Conserved strings in a cluster–Ising model on an open chain of three sites

Each site has a spin ½ with Pauli matrices X, Y, Z, and a string is a product of these. Find the lowest eigenvalue E₀, and the next, of
  (a) H = −2X₁Z₂ − 2Z₁X₂Z₃ − 2Z₂X₃ + X₁X₂ + X₂X₃
  (b) H = −X₁Z₂ − 3Z₁X₂Z₃ − Z₂X₃ − 2X₁X₂ − 2X₂X₃
  (c) H = −X₁Z₂ − 4Z₁X₂Z₃ − Z₂X₃ + 2X₁X₂ + 2X₂X₃
  (d) H = −2X₁Z₂ − Z₁X₂Z₃ − 2Z₂X₃ + 2X₁X₂ + 2X₂X₃

Lower bounds are rounded down. Percentages come from the rounded numbers as printed.

(a) A sum Σ aP of mutually anticommuting strings squares to Σ a², so it is at least −√(Σ a²). Splitting the terms into such groups,
  X₁X₂ − 2X₁Z₂ ≥ −√(1 + 4) = −√5
  X₂X₃ − 2Z₂X₃ ≥ −√(1 + 4) = −√5
  −2Z₁X₂Z₃ ≥ −2
and E₀ ≥ −2 − 2√5 ≥ −6.4722.

The independent strings q₁ = X₁X₃ and q₂ = Y₁Y₂Z₃ commute with each other and with every term, so each can be set to ±1. Since Z₁X₂Z₃ = q₂·X₁Z₂, Z₂X₃ = q₁·X₁Z₂, X₂X₃ = q₁·X₁X₂,
  H = (−2 − 2q₂ − 2q₁)X₁Z₂ + (1 + q₁)X₁X₂.
Here X₁Z₂ and X₁X₂ anticommute. In a sector their sum is traceless, and gives a square root with either sign.

Each row is a sector. Its lowest level is the constant, if any, minus the length of each vector of coefficients.
q₁ q₂ | coefficients of X₁Z₂, X₁X₂ | lowest level
+ + | (−6, 2) | −2√10 ≈ −6.325
+ − | (−2, 2) | −2√2 ≈ −2.828
− + | (−2, 0) | −2
− − | (2, 0) | −2

Each choice of the q's and of the roots' signs holds one state. So E₀ = −2√10 ≈ −6.3246, with one state. The next level is −2√2, and the gap is −2√2 + 2√10 ≈ 3.4961. The first bound was 2.3% too low.

(b) Grouping the terms,
  −2X₁X₂ − X₁Z₂ ≥ −√(4 + 1) = −√5
  −2X₂X₃ − 3Z₁X₂Z₃ ≥ −√(4 + 9) = −√13
  −Z₂X₃ ≥ −1
and E₀ ≥ −1 − √5 − √13 ≥ −6.8417.

As before,
  H = (−1 − 3q₂ − q₁)X₁Z₂ + (−2 − 2q₁)X₁X₂.

q₁ q₂ | coefficients of X₁Z₂, X₁X₂ | lowest level
+ + | (−5, −4) | −√41 ≈ −6.403
+ − | (1, −4) | −√17 ≈ −4.123
− + | (−3, 0) | −3
− − | (3, 0) | −3

Each choice of the q's and of the roots' signs holds one state. So E₀ = −√41 ≈ −6.4031, with one state. The next level is −√17, and the gap is −√17 + √41 ≈ 2.2800. The first bound was 6.8% too low.

(c) Grouping the terms,
  2X₁X₂ − X₁Z₂ ≥ −√(4 + 1) = −√5
  2X₂X₃ − 4Z₁X₂Z₃ ≥ −√(4 + 16) = −2√5
  −Z₂X₃ ≥ −1
and E₀ ≥ −1 − 3√5 ≥ −7.7083.

As before,
  H = (−1 − 4q₂ − q₁)X₁Z₂ + (2 + 2q₁)X₁X₂.

q₁ q₂ | coefficients of X₁Z₂, X₁X₂ | lowest level
+ + | (−6, 4) | −2√13 ≈ −7.211
+ − | (2, 4) | −2√5 ≈ −4.472
− + | (−4, 0) | −4
− − | (4, 0) | −4

Each choice of the q's and of the roots' signs holds one state. So E₀ = −2√13 ≈ −7.2111, with one state. The next level is −2√5, and the gap is −2√5 + 2√13 ≈ 2.7390. The first bound was 6.9% too low.

(d) Grouping the terms,
  2X₁X₂ − 2X₁Z₂ ≥ −√(4 + 4) = −2√2
  2X₂X₃ − 2Z₂X₃ ≥ −√(4 + 4) = −2√2
  −Z₁X₂Z₃ ≥ −1
and E₀ ≥ −1 − 4√2 ≥ −6.6569.

As before,
  H = (−2 − q₂ − 2q₁)X₁Z₂ + (2 + 2q₁)X₁X₂.

q₁ q₂ | coefficients of X₁Z₂, X₁X₂ | lowest level
+ + | (−5, 4) | −√41 ≈ −6.403
+ − | (−3, 4) | −5
− + | (−1, 0) | −1
− − | (1, 0) | −1

Each choice of the q's and of the roots' signs holds one state. So E₀ = −√41 ≈ −6.4031, with one state. The next level is −5, and the gap is −5 + √41 ≈ 1.4031. The first bound was 4.0% too low.